A waveguide of width 4 with two bulges

x | 0 | 4 | 8 | 12 | 18 | 20 | 26 | 28 | 32
ceiling | 4 | 8 | 4 | 2 | 2 | 3 | 1 | 0 | −1
floor | 0 | 1 | −1 | 0 | −2 | −4 | −5 | −6 | −5

Two hard walls run straight between these heights, and level beyond them. Bound the eigenvalues λₙ of −∇² below the continuum.

Bounds are rounded outwards (lower ones down, upper ones up), and all levels with the potential V are rounded down. Gaps and percentages come from the printed numbers, and those over 300% keep two significant digits.

The continuum's edge is π²/16 = 0.6168503. A cross-section of width w costs at least V = π²/w², so the lowest level of −f″ + Vf is a lower bound. Trial states f(x) times the local transverse ground state instead see W = V + (π²(a² + ab + b²)/3 + (a − b)²/4)/w², where a and b are the floor's and ceiling's slopes. So every level of −f″ + Wf is an upper bound (Born–Huang).

x | w | a, b | Ww²
0 to 4 | 4 to 7 | 1/4, 1 | 23π²/16 + 9/64 = 14.33
4 to 8 | 7 to 5 | −1/2, −1 | 19π²/12 + 1/16 = 15.69
8 to 12 | 5 to 2 | 1/4, −1/2 | 17π²/16 + 9/64 = 10.63
12 to 18 | 2 to 4 | −1/3, 0 | 28π²/27 + 1/36 = 10.26
18 to 20 | 4 to 7 | −1, 1/2 | 5π²/4 + 9/16 = 12.90
20 to 26 | 7 to 6 | −1/6, −1/3 | 115π²/108 + 1/144 = 10.52
26 to 28 | 6 | −1/2, −1/2 | 5π²/4 = 12.34
28 to 32 | 6 to 4 | 1/4, −1/4 | 49π²/48 + 1/16 = 10.14

At the energy edge − κ², the solution that decays on the left starts with f′/f = κ. By Sturm, a level lies lower exactly if f has a node or ends with f′/f < −κ. In unit steps, integrate with each step's least V at κ = 0.58, and with its largest W at κ = 0.53. The integration carries unrounded values.

to x | w there | least V | f′/f | largest W | f′/f
1 | 19/4 | 0.437 | 0.470 | 0.896 | 0.693
2 | 11/2 | 0.326 | 0.352 | 0.635 | 0.592
3 | 25/4 | 0.253 | 0.239 | 0.474 | 0.462
4 | 7 | 0.201 | 0.127 | 0.367 | 0.338
5 | 13/2 | 0.201 | 0.040 | 0.371 | 0.280
6 | 6 | 0.234 | −0.007 | 0.436 | 0.296
7 | 11/2 | 0.274 | −0.013 | 0.519 | 0.366
8 | 5 | 0.326 | 0.032 | 0.628 | 0.474
9 | 17/4 | 0.395 | 0.138 | 0.588 | 0.492
10 | 7/2 | 0.546 | 0.340 | 0.868 | 0.666
11 | 11/4 | 0.806 | 0.611 | 1.405 | 0.979
12 | 2 | 1.305 | 0.948 | 2.657 | 1.492
13 | 7/3 | 1.813 | 1.211 | 2.566 | 1.493
14 | 8/3 | 1.388 | 1.070 | 1.885 | 1.264
15 | 3 | 1.097 | 0.929 | 1.443 | 1.076
16 | 10/3 | 0.888 | 0.809 | 1.140 | 0.924
17 | 11/3 | 0.734 | 0.706 | 0.924 | 0.798
18 | 4 | 0.617 | 0.617 | 0.763 | 0.690
19 | 11/2 | 0.326 | 0.412 | 0.806 | 0.687
20 | 7 | 0.201 | 0.232 | 0.426 | 0.465
21 | 41/6 | 0.201 | 0.122 | 0.225 | 0.236
22 | 20/3 | 0.211 | 0.046 | 0.237 | 0.107
23 | 13/2 | 0.222 | −0.013 | 0.249 | 0.016
24 | 19/3 | 0.234 | −0.062 | 0.262 | −0.059
25 | 37/6 | 0.246 | −0.103 | 0.277 | −0.127
26 | 6 | 0.260 | −0.138 | 0.292 | −0.197
27 | 6 | 0.274 | −0.168 | 0.343 | −0.237
28 | 6 | 0.274 | −0.210 | 0.343 | −0.302
29 | 11/2 | 0.274 | −0.273 | 0.335 | −0.434
30 | 5 | 0.326 | −0.312 | 0.406 | −0.637
31 | 9/2 | 0.395 | −0.289 | 0.501 | −1.213
32 | 4 | 0.487 | −0.131 | 0.634 | node

The first ends above −0.58 with no node, so no level is below 0.2804. The second has a node, so λ₁ ≤ 0.3360. These and finer steps give these levels, where with V only the first is a bound:

step | levels with V | with W
1 | 0.2817, 0.3226, 0.4074, 0.5546, 0.5729 | 0.3347, 0.4934, 0.5356
1/4 | 0.2901, 0.3418, 0.4234, 0.5839, 0.5946 | 0.3235, 0.4705, 0.4967
1/32 | 0.2927, 0.3482, 0.4286, 0.5925, 0.6010 | 0.3205, 0.4645, 0.4868

Cutting off a lead 1.5 widths down with a Robin wall of coefficient κ leaves a tail that costs at least its threshold minus κ². So λₙ is at least the smaller of that and the cut region's n-th level, which finite elements bound by Lehmann–Goerisch. The same functions, with tails that decay at the rate κ, give upper bounds. Binding is the edge minus the upper bound.

n | κ | lower | upper | binding/edge | gap/binding
1 | 0.5483 | 0.316088 | 0.316089 | 48.8% | 0.00033%
2 | 0.4286 | 0.433076 | 0.433079 | 29.8% | 0.0016%
3 | 0.408 | 0.450339 | 0.450340 | 27.0% | 0.00060%
4 | 0.089 | 0.608924 | 0.608926 | 1.28% | 0.025%

Neumann cuts at x = 0 and 32 leave level 5 at or above 0.6628, so exactly four levels lie below the edge. Of the binding energies of the first four, in steps of 1/32, V gives 108%, 146%, 113% and 310%, and W gives 99%, 83%, 78% and nothing. The stepped V also has one spurious level.